Three-index conditions on a few orbitals: CrO₄²⁻, (10e, 10o)

The model geometry is Td, with these bond lengths in Å: each Cr–O 1.65. H is the Coulomb Hamiltonian of 10 electrons in the 10 natural orbitals of a ¹A₁ CASSCF/cc-pVDZ solution, with 24 inner orbitals (11 a₁, 1 a₂, 6 b₁, 6 b₂) kept full. This finite model is defined by its integrals in double precision, and its lower bounds say nothing about the continuum.

Orbitals (C2v labels; main atomic weights):
1 (a₁): π(Cr–O1, Cr–O2); O1/O2 2p 64%, Cr 3d 27%
2 (b₁): π(Cr–O1, Cr–O2); O1/O2 2p 70%, Cr 3d 25%
3 (a₁): σ(Cr–O1, Cr–O2); O1/O2 2p 68%, Cr 3d 29%
4 (a₂): π(Cr–O1, Cr–O2); O1/O2 2p 70%, Cr 3d 30%
5 (b₂): σ(Cr–O1, Cr–O2); O1/O2 2p 63%, Cr 3d 36%
6 (b₂): σ*(Cr–O1, Cr–O2); Cr 3d 52%, O1/O2 2p 33%
7 (a₂): π*(Cr–O); Cr 3d 61%, O1/O2 2p 26%
8 (a₁): σ*(Cr–O); Cr 3d 51%, O1/O2 2p 23%, non-valence 10%
9 (b₁): σ*(Cr–O3, Cr–O4); Cr 3d 51%, O3/O4 2p 23%
10 (a₁): π*(Cr–O); Cr 3d 63%, O1/O2 2p 15%

The determinant Φ with occupations |2222200000⟩ lies at −1342.3894 hartree. E is H's lowest singlet eigenvalue, in millihartree (mEh) from there, and −E will be called the correlation energy. On which orbitals must T1 and T2′ be imposed to mend the DQG lower bound?

Energy bounds are rounded outwards (lower ones down, upper ones up). The gaps and percentages that follow come from the printed numbers.

⟨H⟩ is linear in the one- and two-electron density matrices (the moments), so its minimum under conditions that every state obeys is a lower bound, here certified in interval arithmetic. The minimizing moments are called the optimum. With annihilators a, occupations n = a†a and their total N, ⟨B†B⟩ ≥ 0 for any linear combination B of monomials aa (D), a†a† (Q) or a†a (G). For aaa (T1) or a†aa (T2), the three-electron terms cancel in ⟨B†B + BB†⟩ ≥ 0. T2′ is ⟨B†B + CC†⟩ ≥ 0, where C is of type a†aa and B adds single annihilators to it. The moments are spin-invariant, and obey the sum rules ⟨X(N − 10)⟩ = ⟨XS_z⟩ = 0 for X = 1 or a†a.

Full CI (4,956 ¹A₁ functions) gives a state Ψ with the leading weights |2222200000⟩ 0.826, |2212110100⟩ 0.013, |2221111000⟩ 0.012, |2211201100⟩ 0.012, |2121201010⟩ 0.012, |2220202000⟩ 0.0088 and occupations 1.952, 1.930, 1.917, 1.909, 1.909, 0.101, 0.100, 0.076, 0.061, 0.045. Ψ proves E ≤ −293.17 and is numerically exact, so a lower bound's gap to that is its own slack. DQG gives E ≥ −315.0 in 0.3 s, a gap of 21.83 mEh, or 7.4% of the correlation energy.

Restricted to k orbitals, T1 and T2′ are matrices with one row for each operator, or k(2k² − k + 1) spin-adapted rows. The DQG optimum, with (uncertified) occupations 1.944, 1.919, 1.904, 1.886, 1.892, 0.115, 0.121, 0.089, 0.073, 0.057, violates them by over 10⁻⁵ on 0 of the 45 pairs, 7 of the 120 triples and 53 of the 210 quadruples of orbitals. An eigenvalue is the least value of a condition's mean square over B with coefficients of norm 1. Each line below adds the conditions on one of the most violated sets to DQG, or on all sets of a size at once, as separate matrices.
orbitals | rows | lowest eigenvalue | E ≥ | DQG gap closed
{3,5,6} | 48 | −0.0030 | −315.0 | 0%
{5,6,8} | 48 | −0.0028 | −315.0 | 0%
{1,8,10} | 48 | −0.0015 | −315.0 | 0%
{3,5,6,8} | 116 | −0.0068 | −314.7 | 1.4%
{4,5,6,7} | 116 | −0.0043 | −315.0 | 0%
{3,5,6,7} | 116 | −0.0038 | −315.0 | 0%
{1,3,5,6} | 116 | −0.0037 | −315.0 | 0%
all pairs | 630 | – | −315.0 | 0%
all triples | 5760 | – | −315.0 | 0%

Now grow the best of those quadruples, 3, 5 [σ(Cr–O1, Cr–O2)], 6 [σ*(Cr–O1, Cr–O2)] and 8 [σ*(Cr–O)], by adding each time the orbital that exposes the lowest eigenvalue. The DQG optimum violates T1 on the set. For B = a₈↑a₆↑a₅↑ (braces are anticommutators), {B†, B} = n₅↑n₆↑n₈↑ + (1−n₅↑)(1−n₆↑)(1−n₈↑) = 1 − n₅↑ − n₆↑ − n₈↑ + n₅↑n₆↑ + n₅↑n₈↑ + n₆↑n₈↑ has the mean 0.002 in Ψ, but −0.003 in that optimum.
The DQG optimum violates T2′ on the set. Take B₁ = a†₅↓a₆↑a₃↑ and B₂ = a†₅↓a₈↑a₅↑.
rounded mean of | Ψ | DQG
{B₁†, B₁} = n₃↑(1−n₅↓)n₆↑ + (1−n₃↑)n₅↓(1−n₆↑) = n₅↓ − n₃↑n₅↓ + n₃↑n₆↑ − n₅↓n₆↑ | 0.0316 | 0.0404
{B₂†, B₂} = n₅↑(1−n₅↓)n₈↑ + (1−n₅↑)n₅↓(1−n₈↑) | 0.0280 | 0.0188
{B₁†, B₂} = [(1−n₅↓) + n₅↓]a†₃↑a†₆↑a₈↑a₅↑ = a†₃↑a†₆↑a₈↑a₅↑ | 0.0270 | 0.0297
In the last column the cross term's size exceeds the Cauchy–Schwarz limit √(0.0404×0.0188) = 0.0276. For B = 2B₁ − 3B₂, ⟨B†B + BB†⟩ = 4×0.0404 + 9×0.0188 − 12×0.0297 = −0.0256, against 0.0544 in Ψ. With 116 rows on {3,5,6,8} (0.3 s), E ≥ −314.7: 1.4% of the DQG gap is closed.

Adding orbital 1, 2, 4, 7, 9 or 10 would expose an eigenvalue of −0.0033, −0.00035, −0.00078, −0.00093, −0.00053 or −0.0027, so 1 [π(Cr–O1, Cr–O2)] is next. The previous optimum violates T1 on the enlarged set. Take B₁ = a₈↑a₃↑a₁↑ and B₂ = a₆↑a₅↑a₃↑.
rounded mean of | Ψ | optimum
{B₁†, B₁} = n₁↑n₃↑n₈↑ + (1−n₁↑)(1−n₃↑)(1−n₈↑) = 1 − n₁↑ − n₃↑ − n₈↑ + n₁↑n₃↑ + n₁↑n₈↑ + n₃↑n₈↑ | 0.0097 | 0.0100
{B₂†, B₂} = n₃↑n₅↑n₆↑ + (1−n₃↑)(1−n₅↑)(1−n₆↑) | 0.0019 | 0.0005
{B₁†, B₂} = −[n₃↑ + (1−n₃↑)]a†₁↑a†₈↑a₆↑a₅↑ = −a†₁↑a†₈↑a₆↑a₅↑ | 0.0025 | 0.0039
In the last column the cross term's size exceeds the Cauchy–Schwarz limit √(0.0100×0.0005) = 0.0022. For B = B₁ − 2B₂, ⟨B†B + BB†⟩ = 0.0100 + 4×0.0005 − 4×0.0039 = −0.0036, against 0.0073 in Ψ.
The previous optimum violates T2′ on the enlarged set. Take B₁ = a†₅↓a₆↑a₃↑, B₂ = a†₆↓a₈↑a₆↑, B₃ = a†₃↓a₈↑a₃↑ and B₄ = a†₁↓a₆↑a₅↑, with {B₃†, B₄} = 0.
rounded mean of | Ψ | optimum
{B₁†, B₁} = n₃↑(1−n₅↓)n₆↑ + (1−n₃↑)n₅↓(1−n₆↑) = n₅↓ − n₃↑n₅↓ + n₃↑n₆↑ − n₅↓n₆↑ | 0.03155 | 0.04073
{B₂†, B₂} = n₆↑(1−n₆↓)n₈↑ + (1−n₆↑)n₆↓(1−n₈↑) | 0.02622 | 0.02634
{B₃†, B₃} = n₃↑(1−n₃↓)n₈↑ + (1−n₃↑)n₃↓(1−n₈↑) | 0.01556 | 0.01566
{B₄†, B₄} = (1−n₁↓)n₅↑n₆↑ + n₁↓(1−n₅↑)(1−n₆↑) | 0.01079 | 0.00945
{B₁†, B₂} = −[n₆↑ + (1−n₆↑)]a†₃↑a†₆↓a₈↑a₅↓ = −a†₃↑a†₆↓a₈↑a₅↓ | −0.01651 | −0.01866
{B₁†, B₃} = −[n₃↑ + (1−n₃↑)]a†₃↓a†₆↑a₈↑a₅↓ = −a†₃↓a†₆↑a₈↑a₅↓ | −0.01048 | −0.01310
{B₁†, B₄} = [n₆↑ + (1−n₆↑)]a†₁↓a†₃↑a₅↓a₅↑ = a†₁↓a†₃↑a₅↓a₅↑ | 0.00104 | 0.00159
{B₂†, B₃} = [n₈↑ + (1−n₈↑)]a†₃↓a†₆↑a₆↓a₃↑ = a†₃↓a†₆↑a₆↓a₃↑ | −0.00546 | −0.00744
{B₂†, B₄} = −[n₆↑ + (1−n₆↑)]a†₁↓a†₈↑a₆↓a₅↑ = −a†₁↓a†₈↑a₆↓a₅↑ | 0.00209 | 0.00407
For B = 4B₁ + 5B₂ + 6B₃ − 3B₄, the last column gives ⟨B†B + BB†⟩ = 16×0.04073 + 25×0.02634 + 36×0.01566 + 9×0.00945 − 40×0.01866 − 48×0.01310 − 24×0.00159 − 60×0.00744 − 30×0.00407 = −0.02287, against 0.23887 in Ψ. With 230 rows on {1,3,5,6,8} (0.6 s), E ≥ −314.5: 2.3% of the DQG gap is closed.

Adding orbital 2, 4, 7, 9 or 10 would expose an eigenvalue of −0.00035, −0.00063, −0.00075, −0.00064 or −0.0060, so 10 [π*(Cr–O)] is next. The previous optimum violates T1 on the enlarged set. Take B₁ = a₁₀↑a₆↑a₃↑, B₂ = a₈↑a₆↑a₁↑ and B₃ = a₈↑a₆↑a₃↑.
rounded mean of | Ψ | optimum
{B₁†, B₁} = n₃↑n₆↑n₁₀↑ + (1−n₃↑)(1−n₆↑)(1−n₁₀↑) = 1 − n₃↑ − n₆↑ − n₁₀↑ + n₃↑n₆↑ + n₃↑n₁₀↑ + n₆↑n₁₀↑ | 0.0254 | 0.0288
{B₂†, B₂} = n₁↑n₆↑n₈↑ + (1−n₁↑)(1−n₆↑)(1−n₈↑) | 0.0171 | 0.0191
{B₃†, B₃} = n₃↑n₆↑n₈↑ + (1−n₃↑)(1−n₆↑)(1−n₈↑) | 0.0022 | 0.0013
{B₁†, B₂} = [n₆↑ + (1−n₆↑)]a†₃↑a†₁₀↑a₈↑a₁↑ = a†₃↑a†₁₀↑a₈↑a₁↑ | −0.0190 | −0.0232
{B₁†, B₃} = [n₃↑n₆↑ − (1−n₃↑)(1−n₆↑)]a†₁₀↑a₈↑ = −(1 − n₃↑ − n₆↑)a†₁₀↑a₈↑ | 0.0050 | 0.0062
{B₂†, B₃} = [n₆↑n₈↑ − (1−n₆↑)(1−n₈↑)]a†₁↑a₃↑ = −(1 − n₆↑ − n₈↑)a†₁↑a₃↑ | −0.0034 | −0.0026
For B = B₁ + B₂ − B₃, the last column gives ⟨B†B + BB†⟩ = 0.0288 + 0.0191 + 0.0013 − 2×0.0232 − 2×0.0062 + 2×0.0026 = −0.0044, against 0.0035 in Ψ.
The previous optimum violates T2′ on the enlarged set. Take B₁ = a†₁₀↓a₈↑a₁↑, B₂ = a†₈↓a₈↑a₁↑ and B₃ = a†₈↓a₁₀↑a₁↑.
rounded mean of | Ψ | optimum
{B₁†, B₁} = n₁↑n₈↑(1−n₁₀↓) + (1−n₁↑)(1−n₈↑)n₁₀↓ = n₁₀↓ + n₁↑n₈↑ − n₁↑n₁₀↓ − n₈↑n₁₀↓ | 0.03524 | 0.03972
{B₂†, B₂} = n₁↑n₈↑(1−n₈↓) + (1−n₁↑)(1−n₈↑)n₈↓ | 0.02759 | 0.03061
{B₃†, B₃} = n₁↑(1−n₈↓)n₁₀↑ + (1−n₁↑)n₈↓(1−n₁₀↑) | 0.00270 | 0.00145
{B₁†, B₂} = −[n₁↑n₈↑ − (1−n₁↑)(1−n₈↑)]a†₈↓a₁₀↓ = (1 − n₁↑ − n₈↑)a†₈↓a₁₀↓ | 0.00101 | 0.00167
{B₁†, B₃} = −[n₁↑ + (1−n₁↑)]a†₈↑a†₈↓a₁₀↓a₁₀↑ = −a†₈↑a†₈↓a₁₀↓a₁₀↑ | −0.00184 | −0.00475
{B₂†, B₃} = [n₁↑(1−n₈↓) − (1−n₁↑)n₈↓]a†₈↑a₁₀↑ = (n₁↑ − n₈↓)a†₈↑a₁₀↑ | −0.00591 | −0.00672
For B = B₁ + B₂ + 6B₃, the last column gives ⟨B†B + BB†⟩ = 0.03972 + 0.03061 + 36×0.00145 + 2×0.00167 − 12×0.00475 − 12×0.00672 = −0.01177, against 0.06905 in Ψ. With 402 rows on {1,3,5,6,8,10} (1.0 s), E ≥ −313.3: 7.8% of the DQG gap is closed.

Adding orbital 2, 4, 7 or 9 would expose an eigenvalue of −0.0012, −0.00081, −0.00097 or −0.0013, so 9 [σ*(Cr–O3, Cr–O4)] is next. With 644 rows on {1,3,5,6,8,9,10} (1.3 s), E ≥ −313.01: 9.1% of the DQG gap is closed.

Adding orbital 2, 4 or 7 would expose an eigenvalue of −0.0053, −0.0028 or −0.0033, so 2 [π(Cr–O1, Cr–O2)] is next. With 968 rows on {1,2,3,5,6,8,9,10} (2.4 s), E ≥ −311.92: 14% of the DQG gap is closed.

Adding orbital 4 or 7 would expose an eigenvalue of −0.0063 or −0.0074, so 7 [π*(Cr–O)] is next. With 1,386 rows on {1,2,3,5,6,7,8,9,10} (5.0 s), E ≥ −310.00: 23% of the DQG gap is closed.

Orbital 4 [π(Cr–O1, Cr–O2)] comes last. With 1,910 rows on {1,2,3,4,5,6,7,8,9,10} (8.5 s), E ≥ −297.17: 82% of the DQG gap is closed, and 4.00 mEh (1.4% of the correlation energy) is left.